Conditions for an energy difference from 2-RDM bounds: 6 electrons in 6 orbitals of 1,2,4-triazole with its C1–H6 bond stretched to 2.55 Å

1,2,4-triazole (C₂H₃N₃, SMILES c1nc[nH]n1, with its heavy atoms numbered from the left), with its C1–H6 bond stretched from 1.07 to 2.55 Å. Bond lengths in Å: C1–N2, C3–N4 1.35; N2–C3, C1–N5 1.31. We keep 6 electrons in 6 delocalized RHF/6-31G* orbitals, named by their main parts, and freeze the other 30. Filled in the mean field: 1 = π(N2–C3) + π(C1–N5), 2 = π(N2–C3) − π(C1–N5), 3 = σ(C1–H6). Empty: 4 = σ*(C1–H6), 5 = π*(N2–C3–N4) − π*(N2–C1–N5), 6 = π*(N2–C3–N4) + π*(N2–C1–N5).

H = Σ h_pq E_pq + ½ Σ (pq|rs)(E_pq E_rs − δ_qr E_ps), where E_pq = a_p†a_q + b_p†b_q, and a and b annihilate up and down electrons. Our bounds are for this finite model, defined by these rounded integrals, with h_pq = h_qp, (pq|rs) = (qp|rs) = (rs|pq) and all others zero. Repulsion integrals under 8 were replaced by their mean field. All energies are in millihartree.
h11 = −2135, h22 = −1864, h33 = −1802, h44 = −1696, h55 = −1478, h66 = −1679, h12 = 71, h15 = −131, h16 = 64, h25 = −76, h26 = −124, h34 = −359, h56 = 145
(11|11) = 429, (11|22) = 365, (11|33) = 271, (11|44) = 282, (11|55) = 334, (11|66) = 425, (22|22) = 393, (22|33) = 220, (22|44) = 230, (22|55) = 372, (22|66) = 369, (33|33) = 433, (33|44) = 440, (33|55) = 208, (33|66) = 282, (44|44) = 470, (44|55) = 218, (44|66) = 295, (55|55) = 410, (55|66) = 349, (66|66) = 443
(12|12) = 101, (13|13) = 9, (14|14) = 8, (15|15) = 50, (16|16) = 88, (25|25) = 86, (26|26) = 79, (34|34) = 184, (36|36) = 16, (46|46) = 14, (56|56) = 87
(11|12) = 17, (11|15) = 44, (11|16) = 14, (11|25) = 19, (11|26) = 57, (11|34) = 101, (11|56) = −13, (22|12) = −20, (22|15) = −23, (22|16) = 25, (22|25) = 37, (22|26) = −21, (22|34) = 70, (22|56) = −15, (33|12) = −34, (33|15) = 40, (33|16) = −49, (33|25) = 11, (33|26) = 39, (33|34) = 24, (33|56) = −53, (44|12) = −33, (44|15) = 41, (44|16) = −47, (44|25) = 11, (44|26) = 40, (44|56) = −53, (55|15) = −33, (55|26) = −40, (55|34) = 68, (55|56) = 11, (66|12) = 16, (66|15) = 42, (66|16) = 10, (66|25) = 13, (66|26) = 55, (66|34) = 111, (66|56) = −10
(12|15) = 21, (12|16) = 46, (12|25) = −54, (12|26) = 41, (12|34) = −20, (12|56) = 81, (13|14) = 8, (13|36) = −11, (13|46) = −10, (14|36) = −9, (14|46) = −8, (15|26) = 59, (15|34) = 24, (16|25) = 31, (16|26) = 9, (16|34) = −34, (16|56) = 36, (25|26) = −10, (25|56) = −60, (26|34) = 23, (26|56) = 10, (34|56) = −31, (35|36) = −8, (36|46) = 14

Let Δ be the energy of the lowest doublet with 5 electrons less that of the lowest singlet with 6, which is an ionization energy within these orbitals. The difference of two lower bounds only estimates Δ. A rigorous window takes each lower bound against the other state's upper bound, so its width is the sum of the two gaps. Which conditions narrow it? The variational 2-RDM (two-electron reduced density matrix) lower bound, or bootstrap, is a semidefinite program. Its unknowns are the one- and two-body moments (expectation values), and it minimizes ⟨H⟩ under conditions that the true state meets. The moments that it finds, the minimizer, need not be those of any state. They can be taken real, and averaged over spin rotations and the changes of orbitals' signs that leave H unchanged. For an open shell, averaging over rotations makes the program smaller but the bound weaker. We start with the sum rules ⟨N⟩ = 6, ⟨E_pq N⟩ = 6⟨E_pq⟩ and ⟨S²⟩ = 0 for the singlet, or ⟨N⟩ = 5, ⟨E_pq N⟩ = 5⟨E_pq⟩ and ⟨S²⟩ = ¾ for the doublet, and with ⟨O†O⟩ ≥ 0 for every O that removes two electrons (the P condition), adds two (Q) or moves one (G). At each step we try further conditions, going on to larger ones, up to a limit, if none gains much. We shortlist them by their results, and from that list keep for both states the cheapest that narrows the window at least half as much as the best. Where a cost differs between the states we give the larger.

For orbital 1, say, α1 = a1†a1, β1 = b1†b1, α1′ = 1 − α1, n1 = E11, m1 = 2 − n1, q1 = n1 − 1, S1 is its spin, and z1, s1 and d1 project on zero, single and double occupation. Numbers are computed in floating point unless they are called proved. Proved bounds are rounded outwards. Unproved energies and gains can be off by 1 in their last digit, as we round them so that they add up. Working uses the printed numbers, an expectation value given without working uses the unrounded moments, and a 0 may be a small number rounded.

The upper bounds come from trial states. Their main configurations are given as the number of electrons in each orbital, with their weights rounded down.
With 6 electrons, the lowest singlet eigenvector is at −7269.954, with 222000 79.2%, 220200 14.9%, 112011 1.6%, 202020 1.3%, 022002 0.67%, 202002 0.44%.
With 5 electrons, the lowest doublet eigenvector is at −6872.641, with 212000 78.8%, 210200 12.4%, 211100 1.3%, 202010 1.2%, 112010 0.95%, 112001 0.84%.
They put Δ at 397.313.

Step 1. P, Q and G leave gaps of 8.518 and 17.112. So the difference of the two lower bounds has an error of −8.594, and the window on Δ has width 25.630.

We look at the singlet. We show a few of the moments, rounded, in units of 10⁻⁴. We mostly pick ones that differ a lot from the trial state's, or that a test below depends on.
moment | meaning | trial state | minimizer
d6 | orbital 6 doubly occupied | 144 | 236
m2m3 | holes in orbital 2 times holes in σ(C1–H6) | 220 | 800
m2n4 | holes in orbital 2 times electrons in σ*(C1–H6) | 220 | 779
m3n5 | holes in σ(C1–H6) times electrons in orbital 5 | 197 | 757
S1·S6 | spin correlation of orbital 1 and orbital 6 | 44 | 66
E62² | a pair from orbital 2 to orbital 6 | −1423 | −1828
E41E63 | electrons from orbital 1 to σ*(C1–H6) and from σ(C1–H6) to orbital 6 | 522 | 1259
Against the trial state, the minimizer changes the terms of H that move no electrons by +6.70. Among the others, it saves most on moving two electrons from orbital 1 and σ(C1–H6) to σ*(C1–H6) and orbital 6 (−3.68), then a pair from orbital 2 to orbital 6 (−3.20), then two electrons from orbital 1 and σ(C1–H6) to σ*(C1–H6) and orbital 5 (−3.17).
With K = n4 + n5 + n6 electrons excited, ⟨K(K − 1)⟩/⟨K⟩ would be 1 for double excitations alone. It is 1.17 in the trial state and 1.72 in the minimizer, whose excitations come in larger bunches.

To find the numbered tests, we scan thousands of simple inequalities at the minimizer, and pick a few that it breaks, favouring short ones with a large estimated gain.

(1) The spin of orbital 1 can couple to orbital 6 only while that holds one electron, and S1·S6 is −¾ in a singlet and ¼ in a triplet. So S1·S6 ≤ ¼ s6.
⟨¼ s6 − S1·S6⟩ = ¼(126) − 66 = −34.5, which is impossible. The trial state gives 15.5.

We look at the doublet. The unit is now 10⁻³.
moment | meaning | trial state | minimizer
q2 | excess electrons in orbital 2 | −20 | 55
s2 | orbital 2 singly occupied | 964 | 890
z3 | σ(C1–H6) empty | 134 | 111
m1n6 | holes in orbital 1 times electrons in orbital 6 | 65 | 115
E51E62 | electrons from orbital 1 to orbital 5 and from orbital 2 to orbital 6 | −76 | −120
Against the trial state, the minimizer changes the terms of H that move no electrons by +7.93. Among the others, it saves most on moving two electrons from orbitals 1 and 2 to orbitals 5 and 6 (−5.81), then two electrons from orbital 1 and σ(C1–H6) to σ*(C1–H6) and orbital 5 (−4.66), then a pair from orbital 1 to orbital 6 (−4.18).

(2) X = m3 − n4, or 2 less the electrons in σ(C1–H6) and σ*(C1–H6), takes integer values, so X² ≥ X.
⟨X⟩ = ⟨m3 − n4⟩ = 372 − 280 = 92
⟨X²⟩ = ⟨m3 + n4 + 2 z3 + 2 d4 − 2 m3n4⟩ = 372 + 280 + 2(111) + 2(124) − 2(546) = 30
⟨½X(X − 1)⟩ = ½(30) − ½(92) = −31, which is impossible. The trial state gives 0.4.

(3) An odd number of electrons in orbitals 1, 2, 5 and 6 leaves a net spin. With Y = m1 − q2 − n5 − n6 and T = S1 + S2 + S5 + S6, Y + 2Tz is odd, so its square is at least 1, and averaging over rotations gives 3Y² + 4T² ≥ 3.
⟨Y²⟩ = ⟨1 + m1 + n5 + n6 + 2 z1 − s2 + 2 d5 + 2 d6 − 2 m1q2 − 2 m1n5 − 2 m1n6 + 2 q2n5 + 2 q2n6 + 2 n5n6⟩ = 1000 + 80 + 48 + 69 + 2(33) − 890 + 2(7) + 2(28) − 2(8) − 2(66) − 2(115) + 2(−23) + 2(−37) + 2(42) = 29
⟨T²⟩ = ⟨¾ s1 + ¾ s2 + ¾ s5 + ¾ s6 + 2 S1·S2 + 2 S1·S5 + 2 S1·S6 + 2 S2·S5 + 2 S2·S6 + 2 S5·S6⟩ = ¾(13) + ¾(890) + ¾(35) + ¾(12) + 2(−15) + 2(−7) + 2(1) + 2(−10) + 2(−20) + 2(−6) = 598.5
⟨3Y² + 4T² − 3⟩ = 3(29) + 4(598.5) − 3000 = −519, which is impossible. The trial state gives 27.9.

Erdahl's T1 condition is ⟨O†O + OO†⟩ ≥ 0 for any sum O of products of three annihilators. The three-body terms cancel. T2 is like T1, but for products of a creator followed by two annihilators. Braces limit O to some orbitals. Three sets in braces give the orbitals for each of O's three factors. Doublet or quartet limits O to that spin.
A condition's cost is its number of Lagrange multipliers: one for an equation or inequality, and r(r + 1)/2 for each spin block with r rows, which makes 2034 for P, Q and G. Its gain is the rise in the bound when we add it and solve again.
To search for good orbitals for a type of condition, we estimate the gains of many choices for one state, solve with up to three of the most promising, and list the best for that state. Other candidates may just take the orbitals of a numbered test. In all we solve with 13 conditions, and list 8.
condition | cost | singlet's gain | doublet's gain | error | width
T1 on {3}{3}{4} | 1 | 0.005 | 1.927 | −6.672 | 23.698
(3) alone | 1 | 0.000 | 3.511 | −5.083 | 22.119
(2) alone | 1 | 0.000 | 2.821 | −5.773 | 22.809
quartet T1 on {1,2,5,6} | 10 | 0.033 | 2.404 | −6.223 | 23.193
quartet T2 on {1,2,5,6}†{2}{6} | 10 | 0.000 | 1.322 | −7.272 | 24.308
(2) for every choice of orbitals | 15 | 0.000 | 2.821 | −5.773 | 22.809
(1) for every choice of orbitals | 30 | 0.418 | 0.039 | −8.973 | 25.173
quartet T1 on {2,3,4,5,6} | 55 | 0.179 | 0.000 | −8.773 | 25.451
We keep (3) alone, and the gaps become 8.518 and 13.601.

Step 2. The doublet has the larger gap.
moment | meaning | trial state | minimizer
z3 | σ(C1–H6) empty | 134 | 122
m1m3 | holes in orbital 1 times holes in σ(C1–H6) | 25 | 82
S2·S3 | spin correlation of orbital 2 and σ(C1–H6) | 3 | −42
S2·S4 | spin correlation of orbital 2 and σ*(C1–H6) | −4 | 40
E51E62 | electrons from orbital 1 to orbital 5 and from orbital 2 to orbital 6 | −76 | −132

The negative eigenvalues of the whole T1 matrix, over spin orbitals, add up to −353 in those units, with most weight on products of the orbitals 234 (23%), 334 (11%), 125 (8%) and 126 (8%). Those of T2 add up to −1624, led by 4†24 (7%), 2†34 (4%), 6†15 (4%) and 4†34 (4%).

(4) An odd number of electrons in orbitals 1 and 6 leaves a net spin. With Y = m1 − 2 m3 + 2 n4 − n6 + 1 and T = S1 − S6, Y + 2Tz is odd, so 3Y² + 4T² ≥ 3.
⟨Y²⟩ = ⟨1 + 3 m1 + 8 n4 − n6 + 2 z1 + 8 z3 + 8 d4 + 2 d6 − 4 m1m3 + 4 m1n4 − 2 m1n6 − 8 m3n4 + 4 m3n6 − 4 n4n6⟩ = 1000 + 3(78) + 8(282) − 71 + 2(27) + 8(122) + 8(127) + 2(20) − 4(82) + 4(42) − 2(108) − 8(548) + 4(71) − 4(39) = 873
⟨T²⟩ = ⟨¾ s1 + ¾ s6 − 2 S1·S6⟩ = ¾(24) + ¾(30) − 2(6) = 28.5
⟨3Y² + 4T² − 3⟩ = 3(873) + 4(28.5) − 3000 = −267, which is impossible. The trial state gives 407. Mixing in 267/674 ≈ 40% of the trial state would repair it, so alone it can close at most that much of the gap.

(5) The spin of orbital 2 can couple to σ*(C1–H6) only while that holds one electron. So S2·S4 ≤ ¼ s4.
⟨¼ s4 − S2·S4⟩ = ¼(28) − 40 = −33, which is impossible. The trial state gives 9.5. So alone it can close at most 33/42.5 ≈ 78% of the gap.

T2′ extends T2 by letting each of its two squares add its own single annihilators, on any of the same orbitals, to O.
We solve with 27 conditions, and list 11. From a long list like this one we also drop some at random, but never the best of all for that state.
condition | cost | singlet's gain | doublet's gain | error | width
(5) alone | 1 | 0.014 | 0.044 | −5.053 | 22.061
(4) alone | 1 | 0.000 | 0.195 | −4.888 | 21.924
(5) for every choice of orbitals | 30 | 0.418 | 0.044 | −5.457 | 21.657
T1 on {2,5,6} | 37 | 0.593 | 0.478 | −5.198 | 21.048
T1 on {3,4,6} | 37 | 0.128 | 1.068 | −4.143 | 20.923
quartet T1 on {1,2,4,5,6} | 55 | 0.097 | 0.211 | −4.969 | 21.811
quartet T2 on {5,6}†{1,5,6}{2,5,6} | 78 | 1.009 | 0.297 | −5.795 | 20.813
T2′ on {1,2} | 81 | 0.002 | 0.117 | −4.968 | 22.000
T2 on {1,5}†{1,2,6}{1,2,6} | 192 | 0.138 | 1.324 | −3.897 | 20.657
T1 on {1,2,5,6} | 220 | 3.435 | 5.411 | −3.107 | 13.273
T2′ on {1,5}†{1,2}{2,6} | 274 | 0.102 | 0.876 | −4.309 | 21.141
We keep T1 on {1,2,5,6}, and the gaps become 5.083 and 8.190.

Step 3. The doublet has the larger gap. The unit is now 10⁻⁴.
moment | meaning | trial state | minimizer
n4 | electrons in σ*(C1–H6) | 2885 | 2877
S2·S3 | spin correlation of orbital 2 and σ(C1–H6) | 26 | −96
S2·S4 | spin correlation of orbital 2 and σ*(C1–H6) | −42 | 205
E31E64 | electrons from orbital 1 to σ(C1–H6) and from σ*(C1–H6) to orbital 6 | 558 | 1084
E41E63 | electrons from orbital 1 to σ*(C1–H6) and from σ(C1–H6) to orbital 6 | 521 | 1238

(6) This tests the amplitude for moving two electrons from orbital 1 and σ*(C1–H6) to σ(C1–H6) and orbital 6 with the T2 operators u = b4†a3a4, v = b6†a1a4 and w = b1†a4a6, writing (u,v) for ⟨u†v + vu†⟩.
(u,u) = ⟨α3α4β4′ + α3′α4′β4⟩ = ⟨½ n4 − d4 + ⅔ S3·S4⟩ = ½(2877) − 1327 + ⅔(−131) ≈ 24.2
(v,v) = ⟨α1α4β6′ + α1′α4′β6⟩ = ⟨½ n4 − ¼ m1n4 + ¼ m1n6 − ¼ n4n6 + ⅓ S1·S4 + ⅓ S1·S6 + ⅓ S4·S6⟩ = ½(2877) − ¼(382) + ¼(887) − ¼(428) + ⅓(−31) + ⅓(42) + ⅓(−82) ≈ 1434
(w,w) = ⟨β1′α4α6 + β1α4′α6′⟩ = ⟨1 − ½ m1 − ½ n4 − ½ n6 + ¼ m1n4 + ¼ m1n6 + ¼ n4n6 + ⅓ S1·S4 + ⅓ S1·S6 + ⅓ S4·S6⟩ = 10000 − ½(728) − ½(2877) − ½(636) + ¼(382) + ¼(887) + ¼(428) + ⅓(−31) + ⅓(42) + ⅓(−82) ≈ 8280
(u,v) = ⟨−a3†b6†b4a1⟩ = ⟨−⅓ E31E64 − ⅙ E61E34⟩ = −⅓(1084) − ⅙(−490) ≈ −280
(u,w) = ⟨a6†b4†b1a3⟩ = ⟨⅓ E41E63 + ⅙ E61E43⟩ = ⅓(1238) + ⅙(979) ≈ 576
(v,w) = ⟨a6†b6†b1a1⟩ = ⟨½ E61²⟩ = ½(−2043) = −1021.5
For O = 20u + 3v − w, (O,O) = 400(24.2) + 9(1434) + 8280 + 120(−280) − 40(576) − 6(−1021.5) = −19645, which is impossible. The trial state gives 9635.

(7) This tests the amplitude for moving an electron from σ(C1–H6) to σ*(C1–H6) with the T2 operators u = E42a4, v = n4a2 and w = E32a4.
(u,u) = ⟨n4 − d4 − 2 S2·S4⟩ = 2877 − 1327 − 2(205) = 1140
(v,v) = ⟨n4 + 2 d4⟩ = 2877 + 2(1327) = 5531
(w,w) = ⟨1 − q2 − ½ m3 − ½ n4 + ½ q2m3 + ½ q2n4 + ½ m3n4 − 2 S2·S3⟩ = 10000 − (−84) − ½(3085) − ½(2877) + ½(−52) + ½(−215) + ½(5506) − 2(−96) = 9914.5
(u,v) = ⟨−½ n4 − d4⟩ = −½(2877) − 1327 = −2765.5
(u,w) = ⟨E43 − ½ E43n4 + E23E42⟩ = 977 − ½(−565) + (−188) = 1071.5
(v,w) = ⟨−½ E43 − ½ E43n4 − ½ E23E42⟩ = −½(977) − ½(−565) − ½(−188) = −112
For O = 10u + 5v − w, (O,O) = 100(1140) + 25(5531) + 9914.5 + 100(−2765.5) − 20(1071.5) − 10(−112) = −34670.5, which is impossible. The trial state gives 10017. So alone it can close at most 34670.5/44687.5 ≈ 78% of the gap.

We can ask that a few orbitals have a positive reduced density matrix, with only the electron numbers and spins that the other orbitals can complete. Its higher moments are new unknowns, shared with any other condition on those orbitals.
We solve with 26 conditions, and list 11.
condition | cost | singlet's gain | doublet's gain | error | width
(7) alone | 1 | 0.000 | 0.022 | −3.085 | 13.251
(6) with any coefficients | 6 | 0.203 | 0.174 | −3.136 | 12.896
T2 on {3,4}†{2}{4} | 13 | 0.000 | 0.025 | −3.082 | 13.248
T1 on {2,3,4} | 37 | 0.004 | 0.079 | −3.032 | 13.190
density matrices of {1,2,5} and {3,4,6} | 210 | 0.643 | 0.527 | −3.223 | 12.103
T1 on {2,3,4,6} | 220 | 0.315 | 0.193 | −3.229 | 12.765
quartet T2 on {1,3,4,6}†{3,5,6}{4,5,6} | 300 | 0.738 | 0.091 | −3.754 | 12.444
density matrices of {1,2,5}, {2,3,4} and {3,4,6} | 315 | 0.731 | 0.570 | −3.268 | 11.972
density matrix of {1,2,5,6} | 860 | 0.956 | 2.664 | −1.399 | 9.653
T1 on {1,2,3,4,6} | 875 | 1.483 | 0.826 | −3.764 | 10.964
T2 on {1,4,5,6}†{2,3,4}{3,4,6} | 1896 | 1.129 | 0.707 | −3.529 | 11.437
We keep the density matrix of {1,2,5,6}, and the gaps become 4.127 and 5.526.

Step 4. The doublet has the larger gap.
moment | meaning | trial state | minimizer
d4 | σ*(C1–H6) doubly occupied | 1337 | 1347
S2·S3 | spin correlation of orbital 2 and σ(C1–H6) | 26 | −56
S2·S4 | spin correlation of orbital 2 and σ*(C1–H6) | −42 | 152
E31E64 | electrons from orbital 1 to σ(C1–H6) and from σ*(C1–H6) to orbital 6 | 558 | 993
E41E63 | electrons from orbital 1 to σ*(C1–H6) and from σ(C1–H6) to orbital 6 | 521 | 1051

(8) This tests the amplitude for moving two electrons from orbital 1 and σ*(C1–H6) to σ(C1–H6) and orbital 6 with the T2 operators u = b4†a3a4, v = b6†a1a4 and w = b5†a1a4.
(u,u) = ⟨α3α4β4′ + α3′α4′β4⟩ = ⟨½ n4 − d4 + ⅔ S3·S4⟩ = 25
(v,v) = ⟨α1α4β6′ + α1′α4′β6⟩ = ⟨½ n4 − ¼ m1n4 + ¼ m1n6 − ¼ n4n6 + ⅓ S1·S4 + ⅓ S1·S6 + ⅓ S4·S6⟩ = 1449
(w,w) = ⟨α1α4β5′ + α1′α4′β5⟩ = ⟨½ n4 − ¼ m1n4 + ¼ m1n5 − ¼ n4n5 + ⅓ S1·S4 + ⅓ S1·S5 + ⅓ S4·S5⟩ = 1404
(u,v) = ⟨−a3†b6†b4a1⟩ = ⟨−⅓ E31E64 − ⅙ E61E34⟩ = −260
(u,w) = ⟨−a3†b5†b4a1⟩ = ⟨−⅓ E31E54 − ⅙ E51E34⟩ = 86
(v,w) = ⟨b6†b5α1′ − b6†b5α4⟩ = ⟨⅓ E65m1 − ⅓ E65n4 − ⅙ E61E15 − ⅙ E45E64⟩ = −1
For O = 17u + 3v − w, (O,O) = 289(25) + 9(1449) + 1404 + 102(−260) − 34(86) − 6(−1) = −7768, which is impossible. The trial state gives 7322.

We solve with 21 conditions, and list 11.
condition | cost | singlet's gain | doublet's gain | error | width
(8) with any coefficients | 6 | 0.278 | 0.060 | −1.617 | 9.315
T2 on {4,5,6}†{4}{1,3} | 99 | 0.364 | 0.060 | −1.703 | 9.229
quartet T1 | 210 | 0.131 | 0.031 | −1.499 | 9.491
T1 on {3,4}{2,4,6}{3,4,5,6} | 423 | 1.088 | 0.436 | −2.051 | 8.129
density matrix of {1,3,4,6} | 860 | 2.430 | 1.376 | −2.453 | 5.847
T2′ on {1,3,6}†{3,4}{1,2,3,6} | 1771 | 1.852 | 0.385 | −2.866 | 7.416
quartet T2 on {3,4,5,6}†{1,3,4,5,6}{2,3,4,5,6} | 1830 | 1.965 | 0.599 | −2.765 | 7.089
T2′ on {1,2,4,6}†{3,4}{2,3,4,6} | 1921 | 1.831 | 1.247 | −1.983 | 6.575
all of T1 | 2695 | 2.772 | 1.806 | −2.365 | 5.075
T2′ on {1,2,3,4,6}†{1,3,4,6}{1,2,3,4,6} | 9790 | 2.662 | 2.221 | −1.840 | 4.770
T2′ on {1,2,3,4,6} | 10455 | 2.667 | 2.270 | −1.796 | 4.716
We keep the density matrix of {1,3,4,6}, and the gaps become 1.697 and 4.150. The window is narrower, but the two errors cancel less well than before.

Step 5. The doublet has the larger gap.
moment | meaning | trial state | minimizer
m3n6 | holes in σ(C1–H6) times electrons in orbital 6 | 187 | 317
S2·S4 | spin correlation of orbital 2 and σ*(C1–H6) | −42 | 30
S4·S6 | spin correlation of σ*(C1–H6) and orbital 6 | −23 | −65
E21E43 | electrons from orbital 1 to orbital 2 and from σ(C1–H6) to σ*(C1–H6) | 627 | 1033
E62E43 | electrons from orbital 2 to orbital 6 and from σ(C1–H6) to σ*(C1–H6) | −246 | −722

condition | cost | singlet's gain | doublet's gain | error | width
quartet T1 | 210 | 0.110 | 0.021 | −2.542 | 5.716
all of T1 | 2695 | 0.619 | 0.829 | −2.243 | 4.399
T2′ on {1,2,3,4,5,6}†{1,3,4}{2,3,4,6} | 10263 | 0.903 | 1.609 | −1.747 | 3.335
We keep all of T1, and the gaps become 1.078 and 3.321.

In one more step we find no promising test that differs much from the earlier ones. We solve with 3 conditions, but the one that we would keep narrows the window by only 8%. We stop without it.

For comparison, P, Q and G would leave 1.802 and 6.570 with all of T1 at a cost of 2695, or 0.241 and 1.706 with all of T2′ at a cost of 30201.

For the member of the multiplet with Sz = S, which S₊ annihilates, instead of the average over rotations, P, Q and G alone would cost 5772 and leave an energy gap of 9.122 for the doublet.

For the conditions that we kept, the Lagrange multipliers write H as a constant plus terms with nonnegative expectation values (a sum-of-squares certificate, too long to print). Rounding them and the trial states, checking in exact arithmetic and rounding the result outwards proves −7271.033 ≤ E(singlet) ≤ −7269.954 and −6875.962 ≤ E(doublet) ≤ −6872.641.
So 393.992 ≤ Δ ≤ 398.392.